Choosing moments to bound the energy of a seven-site cluster with 14 bonds in the Hubbard model

The seven sites have one orbital each, and the 14 bonds are 1–2–…–7, 2–5, 2–6, 2–7, 3–6, 3–7, 4–6, 4–7 and 5–7. The Hamiltonian is H = −Σ tᵢⱼhᵢⱼ + U Σ nᵢ↑nᵢ↓, where hᵢⱼ = Σσ (c†ᵢσ cⱼσ + h.c.) hops along a bond. The hopping tᵢⱼ is 2 on 2–6 and 2–7, and 1 on the other bonds, with U = 3.

E₀ is the lowest energy of this finite lattice model with six electrons. Which of 10 families of constraints raise a lower bound on it most?

Bounds are rounded outwards (lower ones down, upper ones up), and in the table of candidates, shares between 1.5% and 2% are rounded down. Unless stated otherwise, gaps and percentages come from the printed numbers.

The one-electron levels are −5.233, −0.663, 0, 0.364, 1, 1.643 and 2.889, so six free electrons close a shell below a gap of 0.364, at a total of −11.79. With the interaction, the best determinant found, which breaks spin symmetry with |n↑ − n↓| up to 0.84, gives E₀ ≤ −8.204, and a Lanczos vector of spin 0 over 1225 determinants gives E₀ ≤ −8.567. Their difference, 0.363, serves as the correlation energy.

A ground state makes the matrix ⟨A†B⟩ positive semidefinite for A, B in any list of operators, and has ⟨A†(Σnᵢ − 6)⟩ = 0, so the least ⟨H⟩ under these conditions is a lower bound. The first list has 1, cᵢσ, nᵢ, nᵢ↑nᵢ↓, cᵢ↑cᵢ↓, the spins Sᵢ and their adjoints. Averaging over spin rotations and the four permutations of the sites that preserve H leaves 92 unknown moments, and the bound is −11.541. No state has the optimal moments found. They make site 2 empty, single and double with probabilities p₀ = 0.000, p₁ = 1.000 and p₂ = 0.000, for which Cauchy–Schwarz limits √(⟨h₁₂⟩² + ⟨h₂₃⟩² + ⟨h₂₅⟩² + ⟨h₂₆⟩² + ⟨h₂₇⟩²) to √(8p₁)(√p₀ + √p₂) = 0.00, yet they have √(1.218² + 0.271² + 0.271² + 0.962² + 0.962²) = 1.87.

At site 3 the equations of motion are
  [c₃↑, H] = −c₂↑ − c₄↑ − c₆↑ − c₇↑ + 3n₃↓c₃↑,
  [n₃↓c₃↑, H] = 3n₃↓c₃↑ − (n₃↓c₂↑ − S⁻₃c₂↓ + c†₂↓c₃↑c₃↓) − (n₃↓c₄↑ − S⁻₃c₄↓ + c†₄↓c₃↑c₃↓) − (n₃↓c₆↑ − S⁻₃c₆↓ + c†₆↓c₃↑c₃↓) − (n₃↓c₇↑ − S⁻₃c₇↓ + c†₇↓c₃↑c₃↓).
They suggest some of these 10 candidates, each taken together with adjoints, spin-rotated images and i ↔ j:
- Hubbard operators: nᵢ↓cᵢ↑ on the 7 sites
- hops: Σσ c†ᵢσ cⱼσ on the 14 bonds
- spin-flip hops: c†ᵢ↑cⱼ↓ on the 14 bonds
- spin-dressed electrons: Sᶻᵢcⱼ↑ + S⁻ᵢcⱼ↓ on the 14 bonds
- charge-dressed electrons: nᵢcⱼ↑ on the 14 bonds
- electron triples: cᵢ↑cᵢ↓cⱼ↑ on the 14 bonds
- spin twists: Sᵢ×Sⱼ on the 14 bonds
- distant spin dressings: Sᶻᵢcₖ↑ + S⁻ᵢcₖ↓ on the 6 pairs i, k two bonds apart
- distant pairs: cᵢσ cₖσ′ on the 6 pairs i, k two bonds apart
- two-site density matrices: ρ ⪰ 0 on the 14 bonds

Each round tries every candidate left. The table gives the share of the remaining gap that it closes, and the best is kept. A row ends when its family is kept. We stop after six rounds. Figures for sets whose bounds aren't printed use unrounded values.

candidate | round 1 | round 2 | round 3 | round 4 | round 5 | round 6
Hubbard operators | 67%
hops | 24% | 1% | 1% | 1.9% | 5%
spin-flip hops | 0% | 0% | 0.1% | 0% | 0% | 4%
spin-dressed electrons | 0% | 47%
charge-dressed electrons | 29% | 15% | 13% | 8%
electron triples | 0% | 0% | 0.2% | 0.3% | <0.1% | <0.1%
spin twists | 0% | 0% | 0% | 0% | 0% | 0%
distant spin dressings | 0% | 25% | 50%
distant pairs | 8% | 0% | 11% | 0% | 0% | 0%
two-site density matrices | 21% | 6% | 0.2% | 0.3% | 0% | 1%

round | added | moments | largest block | seconds for the kept set | E₀ ≥ | gap/correlation energy
1 | Hubbard operators | 126 | 10 | 0.05 | −9.555 | 272%
2 | spin-dressed electrons | 319 | 23 | 0.2 | −9.093 | 145%
3 | distant spin dressings | 456 | 30 | 0.1 | −8.830 | 72%
4 | charge-dressed electrons | 746 | 43 | 0.8 | −8.810 | 67%
5 | hops | 800 | 43 | 0.7 | −8.799 | 64%
6 | spin-flip hops | 814 | 43 | 1 | −8.790 | 61%

The spin-dressed electrons work together with the Hubbard operators: they raise the bound by under 0.001 in round 1, but by 0.462 in round 2. Once the Hubbard operators are in, the gain from charge-dressed electrons falls from 0.875 to 0.144. Leaving one family out of the final set multiplies its gap by 2.9 (Hubbard operators), 2.4 (spin-dressed electrons), 1.89 (distant spin dressings), 1.12 (charge-dressed electrons), 1.09 (hops) and 1.04 (spin-flip hops).

Here are some uncertified moments of the optima found, beside the symmetry-averaged trial state's. Spin correlations are left out where the energy needn't fix them yet.

moment | round 1 | round 2 | round 6 | trial state
⟨n₁⟩ | 0.990 | 1.006 | 1.014 | 0.945
⟨n₂⟩ | 0.850 | 0.894 | 0.886 | 0.822
⟨n₃⟩ | 0.884 | 0.948 | 0.960 | 1.146
⟨n₄⟩ | 0.961 | 0.974 | 0.967 | 0.885
⟨n₆⟩ | 0.716 | 0.615 | 0.606 | 0.528
⟨n₁↑n₁↓⟩ | 0.042 | 0.073 | 0.084 | 0.049
⟨n₂↑n₂↓⟩ | 0.111 | 0.138 | 0.144 | 0.128
⟨n₃↑n₃↓⟩ | 0.046 | 0.081 | 0.093 | 0.188
⟨n₄↑n₄↓⟩ | 0.069 | 0.100 | 0.102 | 0.067
⟨n₆↑n₆↓⟩ | 0.039 | 0.055 | 0.053 | 0.047
⟨h₁₂⟩ | 0.938 | 0.951 | 0.944 | 0.944
⟨h₂₃⟩ | 0.307 | 0.296 | 0.250 | 0.351
⟨h₂₆⟩ | 0.991 | 0.991 | 1.024 | 1.004
⟨h₃₄⟩ | 0.741 | 0.708 | 0.736 | 0.492
⟨h₃₆⟩ | 0.593 | 0.572 | 0.519 | 0.474
⟨h₄₆⟩ | 0.413 | 0.435 | 0.372 | 0.568
⟨h₆₇⟩ | 0.528 | 0.762 | 0.829 | 1.030
⟨S₁·S₂⟩ | – | −0.224 | −0.202 | −0.211
⟨S₂·S₃⟩ | – | −0.014 | −0.006 | −0.014
⟨S₂·S₆⟩ | – | −0.131 | −0.127 | −0.115
⟨S₃·S₄⟩ | – | −0.150 | −0.161 | −0.027
⟨S₃·S₆⟩ | – | −0.083 | −0.084 | −0.027
⟨S₄·S₆⟩ | – | −0.056 | −0.006 | −0.049

With the multipliers checked in interval arithmetic, the families kept give −8.790 ≤ E₀ ≤ −8.567. For other values of U, here is the bracket with the first list and Hubbard operators, and the share of it that one more family closes.

U | −8 | −2 | 1 | 2 | 4 | 8 | 16
E₀ ≤ | −29.294 | −15.213 | −10.455 | −9.388 | −7.989 | −6.632 | −5.438
E₀ ≥ | −30.197 | −15.600 | −10.714 | −10.022 | −9.215 | −8.308 | −7.261
hops | 0% | 0% | 0% | 0% | 2% | 4% | 4%
spin-flip hops | 0% | 0% | 0% | 0% | 0% | 0% | 0%
spin-dressed electrons | 23% | 17% | 42% | 40% | 52% | 62% | 66%
charge-dressed electrons | 51% | 26% | 14% | 16% | 15% | 18% | 22%
electron triples | 0% | 0% | 0% | 0% | 0% | 0.2% | 2%
spin twists | 0% | 0% | 0% | 0% | 0% | 0% | 0%
distant spin dressings | 11% | 31% | 55% | 34% | 23% | 24% | 28%
distant pairs | 0% | 0% | 0% | 0% | 0% | 0% | 0%
two-site density matrices | 9% | 0.1% | 0.1% | 1% | 10% | 20% | 31%